Sums of squares for the gap of a 4-state chain with a matrix-product ground state

On an infinite chain with the states |0⟩, |1⟩, |2⟩, |3⟩, Ω has amplitudes ⋯A(s₁)A(s₂)⋯, where
A(0) = [[1,0], [1,−1]]
A(1) = [[1,0], [1,0]]
A(2) = [[2,−2], [−2,1]]
A(3) = [[0,0], [2,−3]]
In H = Σhᵢ, each h projects 2 adjacent sites on the kernel of their density matrix in Ω. Bound the bulk gap Δ.

All bounds are rounded outwards (lower ones down, upper ones up). The percentage width comes from the printed bounds, as does the percentage after “at least”, which is rounded down.

The entries of A(s₁)A(s₂) give the 2-site states that occur in Ω:
(1,1): |00⟩ + |01⟩ + 2|02⟩ + |10⟩ + |11⟩ + 2|12⟩ + 8|22⟩ − 4|23⟩
(1,2): −2|02⟩ − 2|12⟩ + 2|20⟩ − 6|22⟩ + 6|23⟩
(2,1): 4|02⟩ − 2|03⟩ + |10⟩ + |11⟩ + 2|12⟩ − |20⟩ − |21⟩ − 6|22⟩ + 2|23⟩ − |30⟩ − |31⟩ + 10|32⟩ − 6|33⟩
(2,2): |00⟩ − 3|02⟩ + 3|03⟩ − 2|12⟩ − |20⟩ + 5|22⟩ − 3|23⟩ + 3|30⟩ − 7|32⟩ + 9|33⟩
They span 4 of 16 dimensions. Products of length 1 span all 2×2 matrices and 2 sites have exactly 4 zero-energy states. So on any longer stretch those differ only by their end indices, and Ω is the infinite chain's only one. The range of h, split into the parts P that it does not mix, is the orthogonal complement, spanned by these vectors:
P₁: |13⟩
P₂: |10⟩ − |11⟩; |21⟩ − |31⟩; |01⟩ − |11⟩ − |21⟩; |03⟩ − |21⟩ − |30⟩; |00⟩ + |02⟩ − |10⟩ − |12⟩ + |21⟩; |01⟩ + |11⟩ − |12⟩ − |20⟩ + |21⟩ − |30⟩; |02⟩ + |12⟩ − |20⟩ − |21⟩ + |23⟩ − |32⟩; 2|03⟩ + |21⟩ + |30⟩ − |33⟩; 2|00⟩ − |02⟩ − |03⟩ − |20⟩ − |30⟩; |01⟩ − |02⟩ − |10⟩ + |12⟩ + |21⟩ − |30⟩ + |31⟩ + |32⟩ + |33⟩; |00⟩ − |03⟩ + |10⟩ + |12⟩ + |20⟩ − |21⟩ − |22⟩ − |23⟩ − |31⟩ − |32⟩

The transfer map E(X) = ΣA(s)XA(s)ᵀ is [[6,−4,−4,4], [−2,1,4,−2], [−2,4,1,−2], [10,−9,−9,11]] on X₁₁,X₁₂,X₂₁,X₂₂. From (x + 3)(x³ − 22x² + 59x − 42) = 0 its top eigenvalue is λ = 19.01, with left eigenvector L = [[1,−0.8921], [−0.8921,0.9445]] and right R = [[1,−0.4722], [−0.4722,2.309]]. The next in modulus is −3, so the correlation length is 0.542.

One site has density matrix [[0.0313,0.0024,−0.1026,0.0995], [0.0024,0.0021,0.0025,0.0023], [−0.1026,0.0025,0.5907,−0.4448], [0.0995,0.0023,−0.4448,0.3759]]. A single mode Σₓe^(ikx)(Oₓ − ⟨O⟩)Ω is orthogonal to Ω, so Δ is at most its energy f/S, where f and S are the Fourier sums over all x of ⟨O₀†HOₓ⟩ and of the connected Cₓ = ⟨O₀†Oₓ⟩. Cₓ and S come from unrounded values. The 9 best distinct bounds from the |s⟩⟨t|, with k the best multiple of π/2 or π/3 for each O:
O | ⟨O⟩ | C₀, C₁, C₂ | f | k | S | Δ ≤
|0⟩⟨0| | 0.0313 | 0.0303, 0.00179, 0.000135 | 0.04885 − 0.00003695 cos k | 0 | 0.03415 | 1.43
|2⟩⟨0| | −0.103 | 0.0207, −0.00675, 0.00293 | 0.00827 − 0.000758 cos k | π | 0.0409 | 0.221
|2⟩⟨1| | 0.00246 | 0.00209, −0.000112, 0.0000642 | 0.001201 − 0.0001813 cos k | 0 | 0.001985 | 0.514
|2⟩⟨2| | 0.591 | 0.242, 0.0505, 0.00434 | 0.1163 + 0.01661 cos k | 0 | 0.3523 | 0.378
|2⟩⟨3| | −0.445 | 0.178, −0.0304, 0.00773 | 0.0747 + 0.00257 cos k | π | 0.257 | 0.281
|3⟩⟨0| | 0.0995 | 0.0213, 0.00765, 0.00115 | 0.01702 + 0.002613 cos k | 0 | 0.03900 | 0.504
|3⟩⟨1| | 0.00234 | 0.00209, −5.49×10⁻⁶, −0.0000444 | 0.00193 + 2.62×10⁻⁶ cos k | π/2 | 0.00218 | 0.886
|3⟩⟨2| | −0.445 | 0.393, −0.0304, 0.00773 | 0.345 − 0.00397 cos k | π | 0.472 | 0.740
|3⟩⟨3| | 0.376 | 0.235, 0.0366, 0.00323 | 0.1964 + 0.01064 cos k | 0 | 0.3149 | 0.658
Optimizing a plane wave of one tensor B that replaces the A's on 1, 2, 3, 4 sites (12, 48, 192, 768 parameters, 3 s) gives Δ ≤ 0.1090, 0.10861, 0.10859, 0.10859 at k = π.

Lower bounds. Let εₘ be the least nonzero level of m consecutive terms with open ends. Terms more than 1 apart commute, so their products are ≥ 0, and ‖h‖ ≤ 1. Squaring the block and adding its translates, as Knabe did, then gives Δ ≥ (mεₘ − 1)/(m − 1), which no length below makes positive. More flexibly, a semidefinite program makes Σᵢⱼhᵢhⱼ/(m − |i − j|) − γΣhᵢ/m + Y⊗1 − 1⊗Y ≥ 0 on the block, where Y acts on the excited states of m − 1 terms, within each class of strings that they connect. Over all translates Y cancels and only distant products are missing, so H² ≥ γH and Δ ≥ γ.
m | largest matrix | εₘ ≥ | unknowns in Y | γ | seconds
2 | 64 | 0.1226 | 67 | fails (≈ −0.087) | 0.05
3 | 256 | 0.1179 | 1830 | 0.10780 | 5

What mattered at m = 3. Each version of that inequality is limited by a worst block state (uncertified), whose products at distance 0, 1, … add up to about the best γ, in units of its energy. With Y = 0 it has 25, 50, 25% of its energy on successive terms, whereas Y forces equal shares.
version | % of its energy in the leading parts of h | products by distance | γ
Y = 0 | P₂: 95, P₁: 5 | 1.000, −1.323, 0.001 | none
no products beyond distance 1 | P₂: 93, P₁: 7 | 1.000, −1.016 | none
full | P₂: 94, P₁: 6 | 1.000, −0.895, 0.002 | 0.10780
The best trial state puts 6, 94% of its energy in P₁, P₂.

So 0.10780 ≤ Δ ≤ 0.10859, a width of 0.73% of the upper bound. The level ε₃ exceeds Δ by at least 8.5%. A ring of 7 sites has gap 0.112 (uncertified), but these bounds are for the infinite chain.